The two lowest ²P° levels of Si¹¹⁺, by Lehmann's method

Si¹¹⁺ has three electrons around a clamped point nucleus of charge Z = 14. In the continuum, H = Σᵢ(pᵢ²/2 − 14/rᵢ) + Σᵢ<ⱼ 1/rᵢⱼ hartree. The sector ²P° has spin 1/2, L = 1 and odd parity, with multiplets at E₁ ≤ E₂ ≤ …. Enclose E₁ and E₂.

Bounds and ranges are rounded outwards (lower ends down, upper ends up), with c and η rounded up. Gaps and the last table's ranges come from the printed numbers.

For a large nuclear charge Z, first-order perturbation theory gives:
order as Z → ∞ | configuration | energy | at Z = 14
1 | 1s²2p | −(9/8)Z² + 1.0935Z | −205.19
2 | 1s²3p | −(19/18)Z² + 0.8381Z | −195.16
3 | 1s²4p | −(33/32)Z² + 0.7462Z | −191.68

Lehmann's method needs a proved count of the ²P° levels below some ρ. Bazley's inequality 1/r₁₂ ≥ P(P r₁₂ P)⁻¹P gives solvable Hamiltonians below H, where P projects on pairs from a set of hydrogenic and compact Slater-type orbitals. All omitted orbitals of each l are lowered to the first of them (marked ≥) and feel no repulsion, so the lowest state that uses one is infinitely degenerate, and caps every bound.
orbitals | states | cap (core + omitted orbitals) | E₁ ≥ | E₂ ≥ | E₃ ≥
no repulsion | – | – | −220.5 | −206.889 | −202.125
1s, 2p–4p | 30 | ¹S + ≥5p at −193.480 | −208.554 | −197.985 | −194.335
1s, 2p–5p + 5 compact | 324 | ¹S + ≥6p at −190.429 | −206.292 | −195.972 | −192.387
1s, 2p–5p + 25 compact | 5984 | ¹S + ≥6p at −190.240 | −205.856 | −195.648 | −192.111
1s, 2p–8p + 25 compact | 8429 | ¹S + ≥9p at −188.727 | −205.854 | −195.638 | −192.085

From above, 450 Gaussians exp(−Σ aᵢⱼ rᵢ·rⱼ) times one component of a vector u, with u linear in the rᵢ, projected on ²P°, give E₁ ≤ −205.724698 and E₂ ≤ −195.50021. E₁ and E₂ are at least 10 apart; E₂ and E₃ are at least 3.4 apart. So exactly two levels lie below ρ = −192.085.

If (H − x)(H − ρ)/(H + c) is negative on a j-dimensional trial space, with H + c > 0, at least j levels lie between x and ρ. For normalized Ritz vectors ψᵢ with values Uᵢ, the inverse is needed only on Rᵢ = (H − Uᵢ)ψᵢ, and only from above (Goerisch). Split H into kinetic and potential energy, T + V. In this sector H ≥ −205.854, so a dilation gives 0.79T + V ≥ −205.854/0.79. Hence H + c ≥ 0.21(T + 40) for c = 269 ≥ 0.21 × 40 + 205.854/0.79. Heat kernels then give a matrix η ≥ ⟨Rᵢ,(T + 40)⁻¹Rⱼ⟩. As (ρ + c)/0.21 ≤ 367, level i loses about 367ηᵢᵢ/(ρ − Uᵢ) while that is well below the spacings. Otherwise a higher vector's loss can drag down the levels beneath it. The proved bounds solve the whole 2×2 problem, in ball arithmetic.
10 Gaussians (0.5 s):
  U₁ = −204.792, ‖R₁‖² = 11100, η₁₁ = 0.784, proved E₁ ≥ −246.7
  U₂ = −194.445, ‖R₂‖² = 12200, η₂₂ = 1.13, proved E₂ ≥ −221.5
30 Gaussians (1.9 s):
  U₁ = −205.668, ‖R₁‖² = 3850, loss ≈ 367 × 0.0555/13.6 = 1.5, proved E₁ ≥ −207.22
  U₂ = −195.451, ‖R₂‖² = 3390, loss ≈ 367 × 0.0345/3.37 = 3.8, proved E₂ ≥ −198.92
80 Gaussians (5.3 s):
  U₁ = −205.7228, ‖R₁‖² = 1070, loss ≈ 367 × 0.00200/13.6 = 0.054, proved E₁ ≥ −205.7766
  U₂ = −195.498, ‖R₂‖² = 1160, loss ≈ 367 × 0.00206/3.41 = 0.22, proved E₂ ≥ −195.719
200 Gaussians (21 s):
  U₁ = −205.72464, ‖R₁‖² = 272, loss ≈ 367 × 7.00×10⁻⁵/13.6 = 0.0019, proved E₁ ≥ −205.72653
  U₂ = −195.50016, ‖R₂‖² = 268, loss ≈ 367 × 7.13×10⁻⁵/3.42 = 0.0077, proved E₂ ≥ −195.50781
450 Gaussians (83 s):
  U₁ = −205.724698, ‖R₁‖² = 69.1, loss ≈ 367 × 1.05×10⁻⁵/13.6 = 2.8×10⁻⁴, proved E₁ ≥ −205.724980
  U₂ = −195.50021, ‖R₂‖² = 73.6, loss ≈ 367 × 1.00×10⁻⁵/3.42 = 0.0011, proved E₂ ≥ −195.50129

Lower bounds with 450 Gaussians, and gaps relative to binding energies of about 18.3 and 8.09:
method | E₁ | E₂
comparison Hamiltonian | −205.854 (0.71%) | −195.638 (1.7%)
Lehmann without the weight 1/(H + c) | −217.1 (62%) | −210.8 (189%)
one vector, ρ = the next comparison level | −205.725060 (0.0020%) | −195.50129 (0.013%)
one vector, ρ = the bound just proved for the level above | −205.725056 (0.0020%) | −195.50129 (0.013%)
both vectors together | −205.724980 (0.0015%) | −195.50129 (0.013%)
For E₁, moving ρ from −195.638 to −192.085 by including the higher vector narrows the gap by a factor of 1.3.

The ²P° continuum starts at the lowest ¹S level of Si¹²⁺, which a separate calculation puts in [−187.40707, −187.40704]. The best enclosures follow, with each binding energy also written as 72/ν². The last two columns are the trial states', and uncertified.
i | Eᵢ | Eᵢ − E₁ | binding | ν | ⟨Σrᵢ⟩ | repulsion
1 | [−205.724980, −205.724698] | 0 | [18.31762, 18.31794] | [1.982567, 1.982585] | 0.628 | 14.24
2 | [−195.50129, −195.50021] | [10.2234, 10.2248] | [8.0931, 8.0943] | [2.98247, 2.98270] | 1.25 | 11.04